Two electrons in a prolate quantum dot

Two electrons in a trap with frequencies 1.8, 1.8 and 1 have the relative Hamiltonian H = p² + ¼[3.24(x² + y²) + z²] + λ/r on ℝ³, in oscillator units, with λ = 2. E₁ ≤ E₂ ≤ … are its singlet levels that are even in z, with angular momentum 0 about that axis.

Bounds, including ρ, are rounded outwards (lower ones down, upper ones up). Gaps come from the printed numbers.

At λ = 0, the levels (i + ½) + 1.8(j + 1), with i even and j = 0, 2, …, begin with 2.3 at (0, 0), 4.3 at (2, 0), 5.9 at (0, 2), 6.3 at (4, 0) and 7.9 at (2, 2). The tangent 2/r ≥ 3/1.77 − r²/1.77³ takes 0.7213 off each squared trap frequency, leaving modes 0.5279 and 1.5870. So E₁ ≥ 3.545 from 1.6949 + 0.5 × 0.5279 + 1 × 1.5870 and E₂ ≥ 4.601 from 1.6949 + 2.5 × 0.5279 + 1 × 1.5870.

Trial functions are rᵏ Y(l, m = 0) exp(−0.325r²), with θ the angle from the z axis and |l| ≤ k ≤ D. H sends rᵏ to [l(l + 1) − k(k + 1)]rᵏ⁻² + λrᵏ⁻¹ + (1.3k + 1.95)rᵏ + (0.3875 − 0.56 cos²θ)rᵏ⁺², and between l = 0, 2 and 4, cos²θ has diagonal 1/3, 11/21, 39/77 and couplings √(4/45) and √(16/245).

Levels rise with λ, and if Eₙ₊₁ ≥ ρ, a state with mean η < ρ and variance σ² proves Eₙ ≥ η − σ²/(ρ − η). So start from E₅ ≥ 7.9, and raise λ while the Ritz value of E₄ (D = 28) stays under that.
λ | Ritz values just below η | η − σ²/(ρ − η) | from here on
2 | 3.94, 5.40, 7.06 | 7.3788 − (2.1×10⁻¹⁵)/(7.9 − 7.3788) | E₄ ≥ 7.378

At λ = 2, take ρ = 7.378. On the lowest three Ritz vectors, each negative eigenvalue μ of H − ρ against (H − ρ)² gives one of Lehmann's lower bounds ρ + 1/μ, from E₃ down. E₁'s gap is relative to its Coulomb shift 1.64.
D | functions | E₃ | E₂ | E₁ | σ² for E₁ | gap | time
4 | 9 | [5.49, 7.21] | [5.14, 5.45] | [3.9407, 3.9429] | 0.0070 | 0.13% | 9 ms
6 | 16 | [6.64, 7.10] | [5.394, 5.407] | [3.94174, 3.94188] | 0.00043 | 0.0085% | 10 ms
8 | 25 | [6.998, 7.065] | [5.40293, 5.40366] | [3.9418268, 3.9418329] | 2.0×10⁻⁵ | 0.00037% | 20 ms
12 | 49 | [7.06089, 7.06128] | [5.4035123, 5.4035143] | [3.941831152, 3.941831162] | 3.1×10⁻⁸ | 6.1×10⁻⁷% | 30 ms
For E₁ alone, ρ = 4.601 would have served too. E₁'s trial state has weights 0.8978, 0.0978, 0.0043, 0.0001 in l = 0, 2, 4, 6, and under 0.0001 in each other l.